Cutting a C₁₄H₁₄ non-Kekulé diradical with one hexagon into fragments: lower bounds in the Hubbard model

The molecule is C₁₄H₁₄, with the SMILES [CH2]C=Cc1cccc(C(=C)C([CH2])=C)c1. Its 14 carbons, numbered in that order, have one π orbital each, and the 14 bonds are 1–2–…–10, 11–12, 4–14, 8–14, 9–11 and 11–13. The Hamiltonian is H = −t Σ hᵢⱼ + U Σ nᵢ↑nᵢ↓, where hᵢⱼ = Σσ (c†ᵢσ cⱼσ + h.c.) hops along a bond. Here t = 1 and U = 4, so energies are in units of t.

We bound E₀, the lowest energy of this finite lattice model with 14 π electrons, using interacting pieces of at most six atoms.

Bounds are rounded outwards (lower ones down, upper ones up, after a tiny safety margin that can shift even round values), unless marked “about”. Gaps and percentages come from the printed numbers.

From above, the best determinant found, with Sᶻ = 1, gives −6.475 and a matrix-product state of bond dimension 200 gives E₀ ≤ −7.860, with a hopping energy of −13.3. For a lower bound, put xᵢ = nᵢ − 1 and qᵢ = xᵢ²/2. Since Σxᵢ = 0, the on-site terms equal 4Σqᵢ. If H is cut into pieces, E₀ is at least the sum of their lowest eigenvalues, each taken over all electron numbers N and spins S (Anderson's bound).

Start with the bonds. Each term is shared equally among those of the 14 pieces that contain it. Like pieces share a row.

piece | how many | N, S | energy ≥
−h₁₂ + 4q₁ + 2q₂ | 1 | 2, 0 | −1.0001
−h₂₃ + 2(q₂ + q₃) | 3 | 2, 0 | −1.2361
−h₃₄ + 2q₃ + (4/3)q₄ | 5 | 2, 0 | −1.3334
−h₈₉ + (4/3)(q₈ + q₉) | 2 | 2, 0 | −1.4416
−h₉,₁₀ + (4/3)q₉ + 4q₁₀ | 3 | 2, 0 | −1.0704

So E₀ ≥ −1.0001 − 3×1.2361 − 5×1.3334 − 2×1.4416 − 3×1.0704 = −17.4698. The pieces' ground states disagree: ⟨q₉⟩ is 0.111 in {9, 10} but 0.171 in {9, 11} (the symmetry-averaged trial state has 0.116). Moving a little of a term to the piece where it contributes the higher energy raises the sum.

The next table tunes the shares, then adds a free-electron piece that spans the whole graph (its minimum is −Σ|one-electron levels|), and then lets overlapping pieces trade terms Sᵢ·Sⱼ, xᵢxⱼ and longer hops that cancel in the sum. A piece that lies inside a larger one is dropped. A linking piece is a bond that those rings miss, with its neighbours if that makes at most six.

pieces | how many | atoms in each | equal | tuned | free piece | trades | gap/hopping energy | seconds
bonds | 14 | 2 | −17.470 | −17.306 | −13.615 | −13.615 | 43% | 1.8
stars (an atom and its neighbours) | 10 | 3–4 | −10.411 | −9.043 | −9.043 | −8.876 | 7.6% | 3.5
connected triples | 18 | 3 | −11.575 | −10.521 | −10.409 | −10.335 | 19% | 5.4
hexagons with linking pieces | 5 | 4–6 | −9.643 | −8.491 | −8.491 | −8.291 | 3.2% | 16
connected sets of four | 25 | 4 | −11.642 | −8.796 | −8.796 | −8.553 | 5.2% | 23
bonds with all their neighbours | 10 | 4–6 | −10.180 | −8.567 | −8.567 | −8.352 | 3.7% | 24

For the hexagons with linking pieces, the three steps remove 65%, 0% and 11% of the equal shares' gap. Without the free piece, the tuned bonds do worse than simply dropping U, which gives about −17.00.

Here is a whole certificate on the hexagons with linking pieces, with the shares from the column “tuned” rounded. A piece's slack is its mean in the trial state less its bound.

piece | copies | N, S | energy ≥ | slack
−h₁₂ − 0.85h₂₃ − 0.2h₃₄ + 4q₁ + 4.1q₂ + 1.95q₃ − 0.15q₄ | 1 | 4, 0 | −1.319 | 0.064
−0.15h₂₃ − 0.8h₃₄ − 0.6h₄₅ − 0.7h₄,₁₄ − 0.1q₂ + 2.05q₃ + 4.15q₄ + 0.35q₅ + 0.65q₁₄ | 1 | 5, 1/2 | −1.392 | 0.213
−0.4h₄₅ − 0.3h₄,₁₄ − (h₅₆ + h₆₇) − 0.55h₇₈ − 0.45h₈,₁₄ + 3.65q₅ + 4q₆ + 3.85q₇ + 0.8q₈ + 2.75q₁₄ | 1 | 6, 0 | −2.291 | 0.174
−0.45h₇₈ − 0.8h₈₉ − 0.55h₈,₁₄ − 0.65h₉,₁₀ − 0.25h₉,₁₁ + 0.15q₇ + 3.3q₈ + 2.45q₉ + 2.7q₁₀ − 0.05q₁₁ + 0.6q₁₄ | 1 | 6, 0 | −1.645 | 0.154
−0.2h₈₉ − 0.35h₉,₁₀ − 0.75h₉,₁₁ − (h₁₁,₁₂ + h₁₁,₁₃) − 0.1q₈ + 1.55q₉ + 1.3q₁₀ + 4.05q₁₁ + 4(q₁₂ + q₁₃) | 1 | 5, 1/2 or 7, 1/2 | −1.854 | 0.034

So E₀ ≥ −1.319 − 1.392 − 2.291 − 1.645 − 1.854 = −8.501. The slacks add up to 0.639, which is this certificate's gap up to rounding, and 33% of that lies in the piece on {2, 3, 4, 5, 14}. The best entry in the table of all the cuts gives −8.291 ≤ E₀ ≤ −7.860.